19 strictly correlated electrons in a Gaussian dot

In the continuous plane, 19 electrons have a density ρ ∝ exp(−r²). Pairs at distance d repel with w = exp(−d/5)/d. V is the least mean repulsion of any plan, a joint distribution of the 19 positions with density ρ.

Bounds on V are rounded outwards (lower ones down, upper ones up), and percentages come from the printed numbers unless stated otherwise.

A first bound uses only ∫r²ρ = 19·1 = 19. As Σ_{i<j} d² = 19Σ|r_i|² − |Σr_i|², the mean d² of the 171 pairs is at most (1/9)·19 ≈ 2.11, and since w is falling and convex in d², V is at least 171 times w at that d²: V ≥ 88.

Upper bounds. The mean number N(r) within r is 1, 2, … at r = 0.233, 0.334, 0.415, 0.486, 0.553, 0.616, 0.678, 0.739, 0.801, 0.864, 0.930, 0.999, 1.07, 1.16, 1.25, 1.36, 1.50, 1.72. Cut ρ into 1900 thin annuli of equal weight, deal them into 100 equally likely configurations, optimize each one's angles and rotate it at random. Placing electrons at N(r) = t, 1 + t, 2 + t, … for 0 < t < 1 gives V ≤ 135.982, the zigzag t, 2 − t, 2 + t, 4 − t, 4 + t, … gives 135.806, and annealing the deal gives 135.642 (23 s).

Lower bounds. Suppose w ≥ g = u(r) + u(r′) + Σ_{l≤L} K_l(r, r′) cos lθ at all radii and mutual angles θ, where each kernel K_l is positive semidefinite. Summed over all pairs and self-pairs, its term is a sum of squared multipole moments, which average at least those of ρ (zero for l > 0). So V ≥ 18∫ρu + ½∬ρρK₀ − ½Σ∫ρK_l(r, r). A semidefinite program finds g in 20 radial splines, and interval arithmetic checks it everywhere, lowering it slightly where needed. Gaps to the best plan are relative to its repulsion:
L | unknowns | V ≥ | gap | time | g at r = r′ = 0.83
0 | 210 | 83.555 | 38% | 3 s | 0.432
1 | 420 | 114.368 | 16% | 6 s | 0.672 + 0.363 cos θ
2 | 630 | 126.449 | 6.8% | 6 s | 0.817 + 0.574 cos θ + 0.190 cos 2θ
3 | 840 | 131.714 | 2.9% | 7 s | 0.913 + 0.718 cos θ + 0.305 cos 2θ + 0.104 cos 3θ
4 | 1050 | 134.048 | 1.2% | 9 s | 0.983 + 0.828 cos θ + 0.394 cos 2θ + 0.176 cos 3θ + 0.060 cos 4θ
6 | 1470 | 135.399 | 0.18% | 17 s | 1.060 + 0.956 cos θ + 0.499 cos 2θ + 0.262 cos 3θ + 0.128 cos 4θ + 0.053 cos 5θ + 0.016 cos 6θ
8 | 1890 | 135.499 | 0.11% | 28 s | 1.080 + 0.990 cos θ + 0.529 cos 2θ + 0.287 cos 3θ + 0.149 cos 4θ + 0.070 cos 5θ + 0.028 cos 6θ + 0.008 cos 7θ + 0.001 cos 8θ
12 | 2730 | 135.505 | 0.10% | 46 s | 1.079 + 0.988 cos θ + 0.528 cos 2θ + 0.286 cos 3θ + 0.148 cos 4θ + 0.069 cos 5θ + 0.027 cos 6θ + 0.008 cos 7θ + 0.001 cos 8θ + 0.001 cos 10θ + 0.001 cos 11θ
Terms of g under 0.0005 in size are left out.

So 135.505 ≤ V ≤ 135.642. What follows is uncertified. In the best plan, multipole fluctuations account for 6% of the unrounded gap (l = 1), 4% (l = 2), 5% (l = 3), 4% (l = 4) and 2% (l = 5). The rest is any other l, w − g on the plan's pairs, and discretization.

The bound's derivative approximates the Kantorovich potential v = δV/δρ; a trap −v would balance the repulsion. The last three columns are averages over the best plan, for an electron at r and for the count within r:
r | N(r) | ρ | v − v(2.1) | outward force | distance to nearest neighbour | count's variance
0.1 | 0.19 | 6.0 | 17.0 | 2.2 | 0.42 | 0.2
0.18 | 0.61 | 5.9 | 16.7 | 4.5 | 0.43 | 0.2
0.38 | 2.55 | 5.2 | 15.4 | 8.7 | 0.43 | 0.4
0.52 | 4.50 | 4.6 | 14.0 | 11 | 0.45 | 0.6
0.65 | 6.55 | 4.0 | 12.5 | 12 | 0.48 | 0.4
0.77 | 8.50 | 3.3 | 11.0 | 13 | 0.49 | 0.7
0.9 | 10.55 | 2.7 | 9.39 | 12 | 0.54 | 0.2
1 | 12.01 | 2.2 | 8.18 | 12 | 0.57 | 0.3
1.2 | 14.50 | 1.4 | 5.96 | 10 | 0.67 | 0.7
1.4 | 16.32 | 0.85 | 4.10 | 8.4 | 0.77 | 0.5
1.9 | 18.49 | 0.16 | 0.880 | 4.9 | 1.1 | 0.2
2.1 | 18.77 | 0.074 | 0 | 4.0 | 1.2 | 0.2

How closely the rounded series for g follow w at r = r′ = 0.83 (rounded and not yet lowered, they can slightly exceed it):
θ | w | L = 1 | L = 2 | L = 4 | L = 12
15° | 4.420 | 1.023 | 1.536 | 2.278 | 2.780
30° | 2.136 | 0.986 | 1.409 | 1.867 | 2.032
45° | 1.386 | 0.929 | 1.223 | 1.384 | 1.385
60° | 1.021 | 0.854 | 1.009 | 0.994 | 1.014
75° | 0.808 | 0.766 | 0.801 | 0.762 | 0.808
90° | 0.674 | 0.672 | 0.627 | 0.649 | 0.672
105° | 0.583 | 0.578 | 0.504 | 0.582 | 0.584
120° | 0.522 | 0.491 | 0.435 | 0.518 | 0.520
150° | 0.453 | 0.358 | 0.415 | 0.433 | 0.452
180° | 0.432 | 0.309 | 0.433 | 0.433 | 0.432

Each program's dual is a relaxed pair distribution. In any plan 19 + 2⟨Σ_{i<j} cos lθ⟩ is a mean square, but these distributions need to keep it nonnegative only for l ≤ L:
l | L = 1 | L = 2 | L = 4 | L = 12 | plan
1 | 0.1 | 0.3 | 0.1 | 0.2 | 0.3
2 | −314 | 0.3 | 0.7 | 0.3 | 0.5
3 | 71 | −300 | 2.7 | 3 | 4
4 | 334 | 87 | 2.1 | 4 | 2.2
5 | −63 | 45 | −237 | 1.0 | 1.1
6 | −267 | 293 | 110 | 21 | 24